An exciton moving across a magnetic field

An electron and a hole with mass ratio m_h/m_e = 1 have pseudomomentum K = 4 across a field B = 2, which puts their guiding centres K/B = 2 apart. In units with reduced mass and Coulomb coupling 1, their relative motion has H = ½p² + ½(x − 2)² + ½y² − 1/r. Enclose E, the lowest level with even parity under y → −y and even parity under z → −z, in the 3D continuum.

Bounds, including intermediate ones, are rounded outwards (lower ones down, upper ones up). Gaps and percentages come from the printed numbers.

Expanded, H = H₀ − 1/r with H₀ = ½p² + ½ρ² − 2x + 2, where ρ² = x² + y². Its normal modes have Ω = 1 along x; Ω = 1 along y, and motion along z is free. So its spectrum in the sector starts at E₀ = 1.

Dropping the harmonic terms leaves the Coulomb level n = 1, so E ≥ −1/2. Giving 0.36p² to the attraction puts its level n = 1 at −0.5/0.72. Then H₀ − 0.36p² starts at 1·√0.28 ≥ 0.5291. Together, E ≥ −0.1654. From above, the trial function e^(−λr) with nℓ, abs(m) = 1s, 0 has ⟨H⟩ = 0.5λ² − λ + 2 + 1/λ², and λ = 1.5 gives E ≤ 2.0695.

To prove E ≥ ε, show that H − ε has no negative eigenvalue. For a share t of the kinetic energy, write H − ε = [t(p² + λ²)/2 − 1/r] + W. The bracket is diagonal in the Sturmians, which are Coulomb functions with the common exponent λ and ⟨1/r⟩ = 1. Its entries are tλn − 1, with n = radial nodes + ℓ + 1, so only the first few are negative. If W ≥ 0, then W ≥ WP(PWP)⁻¹PW for any projector P (Aronszajn), and with P on a few Sturmians that leaves a finite matrix. For one function φ, with w = ⟨s, Wφ⟩ on each Sturmian s, the determinant changes sign, so that one negative eigenvalue is lifted, if ⟨φ, Wφ⟩ + Σw²/(tλn − 1) < 0. Sturmians left out of a table have w = 0.

Take t = 0.3, λ = 2 and ε = 0.23. Then H₀ − 0.15p² starts at 1·√0.7 ≥ 0.83666. That is at least ε + tλ²/2 = 0.83, so W ≥ 0. For the single Sturmian φ with nℓ, abs(m) = 1s, 0,
  Wφ = [1.4/r − 0.23 + ½ρ² − 2x]φ.
The table has each operator's element between s and φ at λ = 1. By scaling, w is their sum with the weights −0.23/2 = −0.115, 0.5/2³ = 0.0625 and −2/2² = −0.5, plus 1.4 for s = φ.
s (nℓ, abs(m)) | overlap | ρ² | x | w | tλn − 1 | w²/(tλn − 1)
1s, 0 | 1 | 2 | 0 | 1.410 | −0.4 | −4.970
2s, 0 | −√2/2 | −3√2 | 0 | −0.1838 | 0.2 | 0.1689
2p, 1 | 0 | 0 | −√2 | 0.7071 | 0.2 | 2.500
3s, 0 | 0 | 2√3 | 0 | 0.2165 | 0.8 | 0.05859
3p, 1 | 0 | 0 | √2/2 | −0.3536 | 0.8 | 0.1563
3d, 0 | 0 | −√6 | 0 | −0.1531 | 0.8 | 0.02930
4s, 0 | 0 | −1 | 0 | −0.06250 | 1.4 | 0.0028
4d, 0 | 0 | 1 | 0 | 0.06250 | 1.4 | 0.0028
The last column and ⟨φ, Wφ⟩ = 1.410 add up to −0.64 < 0. That lifts the bracket's only negative entry, so E ≥ 0.23.

A mixture φ = Σ c·s does better, at t = 0.42, λ = 1.3 and ε = 0.34. Then H₀ − 0.21p² starts at 1·√0.58 ≥ 0.76157. That covers ε + tλ²/2 = 0.6949. With ⟨X⟩ for ⟨s, Xφ⟩ at λ = 1.3,
  w = ⟨s, Wφ⟩ = 0.754·n·c + 0.815⟨1⟩ + 0.5⟨ρ²⟩ − 2⟨x⟩.
s (nℓ, abs(m)) | c | ⟨1⟩ | ⟨ρ²⟩ | ⟨x⟩ | w | tλn − 1 | w²/(tλn − 1)
1s, 0 | 10 | 7.1484 | 7.1722 | 1.6736 | 13.605 | −0.454 | −407.70
2s, 0 | 1 | −3.90082 | −12.9387 | −3.55030 | −1.0399 | 0.092 | 11.754
2p, 1 | −2 | −3.0769 | −10.924 | −6.5930 | 2.2003 | 0.092 | 52.623
3s, 0 | 0 | −0.94211 | 6.8480 | 2.8988 | −3.1414 | 0.638 | 15.468
3p, 1 | 0 | 1.5385 | 16.386 | 1.8172 | 5.8125 | 0.638 | 52.955
3d, 2 | 0 | 0 | 0 | 3.5503 | −7.1006 | 0.638 | 79.026
3d, 0 | 0 | 0 | −7.20739 | −2.04976 | 0.49583 | 0.638 | 0.385
4s, 0 | 0 | 0 | 1.2417 | −0.83681 | 2.2945 | 1.184 | 4.4466
4p, 1 | 0 | 0 | −10.3634 | 0.935585 | −7.0529 | 1.184 | 42.013
4d, 2 | 0 | 0 | 0 | −1.4494 | 2.8988 | 1.184 | 7.0972
4d, 0 | 0 | 0 | 0.68945 | 0.83681 | −1.3289 | 1.184 | 1.4915
4f, 1 | 0 | 0 | 5.6411 | 0 | 2.8206 | 1.184 | 6.7194
5s, 0 | 0 | 0 | −1.43936 | 0 | −0.71968 | 1.73 | 0.299
5p, 1 | 0 | 0 | 2.4427 | 0 | 1.2214 | 1.73 | 0.862
5d, 0 | 0 | 0 | 1.20426 | 0 | 0.60213 | 1.73 | 0.210
5f, 1 | 0 | 0 | −1.99444 | 0 | −0.99722 | 1.73 | 0.575
Here Σ cw = 130.6 and the last column sums to −131.8. Their total is negative, so E ≥ 0.34.

Now P takes all Sturmians with n ≤ N. The upper bound is Rayleigh–Ritz's in the same shells, with its own λ, and both are checked in interval arithmetic.
N | functions | λ | t | lower | upper | gap/binding | seconds, given λ
1 | 1 | 2.1 | 0.28 | 0.23 | 2.1 | 4.6 | 0.03
2 | 3 | 1.9 | 0.23 | 0.46 | 1.16 | 1.7 | 0.02
3 | 7 | 1.9 | 0.202 | 0.523 | 0.84 | 0.77 | 0.04
5 | 22 | 1.9 | 0.186 | 0.562 | 0.642 | 0.20 | 0.05
7 | 50 | 1.9 | 0.18 | 0.576 | 0.601 | 0.061 | 0.05
10 | 125 | 2.5 | 0.113 | 0.5869 | 0.5912 | 0.010 | 0.2
14 | 308 | 2.5 | 0.112 | 0.58963 | 0.59001 | 9.3e-4 | 1
17 | 525 | 3 | 0.081 | 0.589867 | 0.589934 | 1.6e-4 | 2
The binding energy obeys 0.410066 ≤ E₀ − E ≤ 0.410133, and relative gaps use its lower end. The earlier lower bounds fall short of the best upper one by 266% (free atom), 184% (shared kinetic energy), 88% (one-function projection) and 61% (mixture).

Perturbation theory from −1/2 adds 3 at first order, and −43/12 (ℓ = 0), −9 (ℓ = 1) and −5/6 (ℓ = 2) at second order. Its total, −10.9, is below the best lower bound by 2800% of the binding energy.

Keeping only the lowest angular momenta, at N = 14 and the same λ, with t searched afresh:
max ℓ | its weight in ψ at N = 17 (uncertified) | lower | upper
0 | 0.3481 | 0.19 | 2.1
1 | 0.4043 | 0.44 | 1.10
2 | 0.1538 | 0.526 | 0.76
3 | 0.0582 | 0.555 | 0.656
4 | 0.0225 | 0.569 | 0.617

The best Ritz function's moments (uncertified), with the first trial's in brackets, are ⟨1/r⟩ ≈ 0.517 (1.50), ⟨x²⟩ ≈ 3.67 (0.444), ⟨y²⟩ ≈ 0.469 (0.444), ⟨z²⟩ ≈ 2.12 (0.444) and ⟨x⟩ ≈ 1.76 (0).

Other levels, bounded the same way:
sector | level | lower | upper | level − E ≥ | ≤
odd in y, even in z | 1 | 1.6493 | 1.6511 | 1.0593 | 1.0613

Varying K/B, which leaves E₀ the same:
K/B | binding at least | at most
0.2 | 1.01163 | 1.01164
1.2 | 0.69635 | 0.69637
2 | 0.41006 | 0.41014
2.6 | 0.3078 | 0.3101